A one-dimensional cluster A₃BC with contact forces

The real line holds three bosons A of mass 1, one particle B of mass 4 and one particle C of mass 1. H = Σpᵢ²/2mᵢ + Σgᵢⱼδ(xᵢ − xⱼ) over ten pairs (ħ = 1), where g(AA) = 2, g(AB) = −4, g(AC) = −3 and g(BC) = −4. Is A₃BC stable, and where is the bottom E of its spectrum?

Decimal bounds, including those on the margin of stability, are rounded outwards (lower ones down, upper ones up). Percentages come from the printed bounds.

A pair of reduced mass μ has the cusp exp(−κ|x|), with κ = −μg: κ(AA) = −2 × 1/2 = −1, κ(AB) = 4 × 4/5 = 16/5, κ(AC) = 3 × 1/2 = 3/2 and κ(BC) = 4 × 4/5 = 16/5. So AB is bound at −½ × 16/5 × 4 = −32/5, AC is bound at −½ × 3/2 × 3 = −9/4 and BC is bound at −½ × 16/5 × 4 = −32/5.

Hall–Post: the internal kinetic energy is the sum of the pairs' relative ones with weights (mᵢ + mⱼ)/8, and each weight divides that pair's energy. Dropping the AA repulsion leaves E ≥ −3 × (32/5)/(5/8) − 3 × (9/4)/(1/4) − (32/5)/(5/8) = −1699/25 = −67.9600.

Barta: E is at least the least Hψ/ψ of any positive ψ. The product ψ of the ten cusps cancels every δ, and decays in each gap at the rate a = Σκ of the pairs spanning it. With vᵢ = −∂ᵢ ln ψ/mᵢ, the ten orderings up to reflection have
ordering | a | v | Hψ/ψ = −Σ½mv² | probability, rounded to sum to 1
AAABC | 27/10, 37/5, 141/10, 77/10 | −27/10, −47/10, −67/10, 8/5, 77/10 | −719/10 | 0.0465
AAACB | 27/10, 37/5, 141/10, 64/5 | −27/10, −47/10, −67/10, 13/10, 16/5 | −2923/50 | 0.0280
AABAC | 27/10, 37/5, 37/5, 77/10 | −27/10, −47/10, 0, −3/10, 77/10 | −2219/50 | 0.0886
AABCA | 27/10, 37/5, 37/5, 27/10 | −27/10, −47/10, 0, 47/10, 27/10 | −1469/50 | 0.2525
AACAB | 27/10, 37/5, 91/10, 64/5 | −27/10, −47/10, −17/10, −37/10, 16/5 | −2173/50 | 0.0433
AACBA | 27/10, 37/5, 91/10, 27/10 | −27/10, −47/10, −17/10, 8/5, 27/10 | −249/10 | 0.2053
ABAAC | 27/10, 91/10, 37/5, 77/10 | −27/10, −8/5, 17/10, −3/10, 77/10 | −399/10 | 0.0720
ABACA | 27/10, 91/10, 37/5, 27/10 | −27/10, −8/5, 17/10, 47/10, 27/10 | −249/10 | 0.2053
ACAAB | 27/10, 37/5, 91/10, 64/5 | −27/10, −47/10, −17/10, −37/10, 16/5 | −2173/50 | 0.0433
BAAAC | 64/5, 91/10, 37/5, 77/10 | −16/5, 37/10, 17/10, −3/10, 77/10 | −2923/50 | 0.0152
The least value, in AAABC, proves E ≥ −719/10 = −71.9000. The probabilities go as 1/Πa, and averaging with their unrounded values gives E ≤ −34.0760.

The v need not be a gradient. Squaring ∂ᵢ + mᵢvᵢ proves E ≥ −max Σ½mv² whenever the separation speeds of two neighbours, before and after their exchange, add up to at least −2g: −4 for AA, 8 for AB, 6 for AC and 8 for BC. The optimum rounds to this, with v reversed and negated in mirror images.
ordering | v | Σ½mv²
AAABC | −1.15, −3.15, −5.15, 0.94, 5.7 | 36.89595
AAACB | −1.46, −3.46, −5.46, −0.52, 2.72 | 36.8894
AABAC | −2.41, −4.41, −0.37, 1.54, 6.76 | 36.9365
AABCA | −3.03, −5.03, −0.19, 4.02, 4.8 | 36.9133
AACAB | −2.64, −4.64, −2.79, −1.73, 2.94 | 36.9253
AACBA | −3.17, −5.17, −2.32, 1.47, 4.8 | 36.9219
ABAAC | −3.7, −1.49, 2.47, 0.47, 6.7 | 36.8911
ABACA | −4.36, −1.6, 1.56, 4.71, 4.48 | 36.96885
ACAAB | −3.87, −4.57, −0.42, −2.42, 2.82 | 36.8521
BAAAC | −2.48, 3.31, 1.31, −0.69, 6.01 | 36.935
In AABCA, for instance, AA has 2 × (−2) = −4, AB has 4.84 + 3.16 = 8 with ABACA, BC has 4.21 + 3.79 = 8 with AACBA and CA has 0.78 + 5.22 = 6 with AABAC. Hence E ≥ −36.96885.

For an upper bound, let the rate in a gap depend freely on the two groups that it separates: a = 3.5 for A–A₂BC, 12.2 for B–A₃C, 6.8 for C–A₃B, 7.9 for A₂–ABC, 9.8 for AB–A₂C, 8 for AC–A₂B and 12.7 for BC–A₃.
ordering | probability | v | Σ½mv² | contacts Σga
AAABC | 0.0699 | −3.5, −4.4, −4.8, 1.475, 6.8 | 54.80 | 7 + 15.8 − 50.8 − 27.2 = −55.2
AAACB | 0.0389 | −3.5, −4.4, −4.8, 0.5, 3.05 | 46.06 | 7 + 15.8 − 38.1 − 48.8 = −64.1
AABAC | 0.1109 | −3.5, −4.4, −0.025, 1.2, 6.8 | 39.65 | 7 − 31.6 − 32 − 20.4 = −77
AABCA | 0.2154 | −3.5, −4.4, −0.025, 4.5, 3.5 | 32.06 | 7 − 31.6 − 32 − 10.5 = −67.1
AACAB | 0.0505 | −3.5, −4.4, −1.9, −2.4, 3.05 | 39.10 | 7 − 23.7 − 29.4 − 48.8 = −94.9
AACBA | 0.1759 | −3.5, −4.4, −1.9, 1.575, 3.5 | 28.70 | 7 − 23.7 − 39.2 − 14 = −69.9
ABAAC | 0.0894 | −3.5, −1.575, 1.8, 1.2, 6.8 | 36.55 | −14 − 39.2 + 16 − 20.4 = −57.6
ABACA | 0.1737 | −3.5, −1.575, 1.8, 4.5, 3.5 | 28.96 | −14 − 39.2 − 24 − 10.5 = −87.7
ACAAB | 0.0498 | −3.5, −4.5, −1.8, −2.4, 3.05 | 39.36 | −10.5 − 24 + 19.6 − 48.8 = −63.7
BAAAC | 0.0256 | −3.05, 2.4, 1.8, 1.2, 6.8 | 46.95 | −48.8 + 19.6 + 16 − 20.4 = −33.6
The unrounded entries give E ≤ −35.4408, and sums of 3, 8 and 24 such functions, with identical particles told apart and then symmetrized, give −35.7514, −35.8782 and −35.9378 (2.8 s).

Against E ≤ −35.9378, relative gaps are 89% for Hall–Post, 100% for Barta and 2.7% for the unrounded v, whose bound is −36.9180 (30 ms). Dropping the AA repulsion lowers that to −47.695. Uncertified, the optimum's multipliers (and the trial state) give probability 0.180 (0.200) to AABCA, 0.149 (0.164) to AACBA and 0.135 (0.162) to ABACA, the trial state's three likeliest orderings, while ⟨δ⟩ is 1.33 (1.54) for AA, 3.35 (3.36) for AB, 2.64 (2.59) for AC and 4.46 (4.40) for BC.

The same bound on the fragments gives thresholds of at least −29.5617 for A + A₂BC, at least −19.4900 for A₂ + ABC, at least −13.0322 for C + A₃B, at least −12.7068 for AC + A₂B, at least −10.4001 for AB + A₂C, −32/5 for BC + A₃ and at least −5.2209 for B + A₃C. So A₃BC is stable, by at least 6.3761, or about 18% of |E|.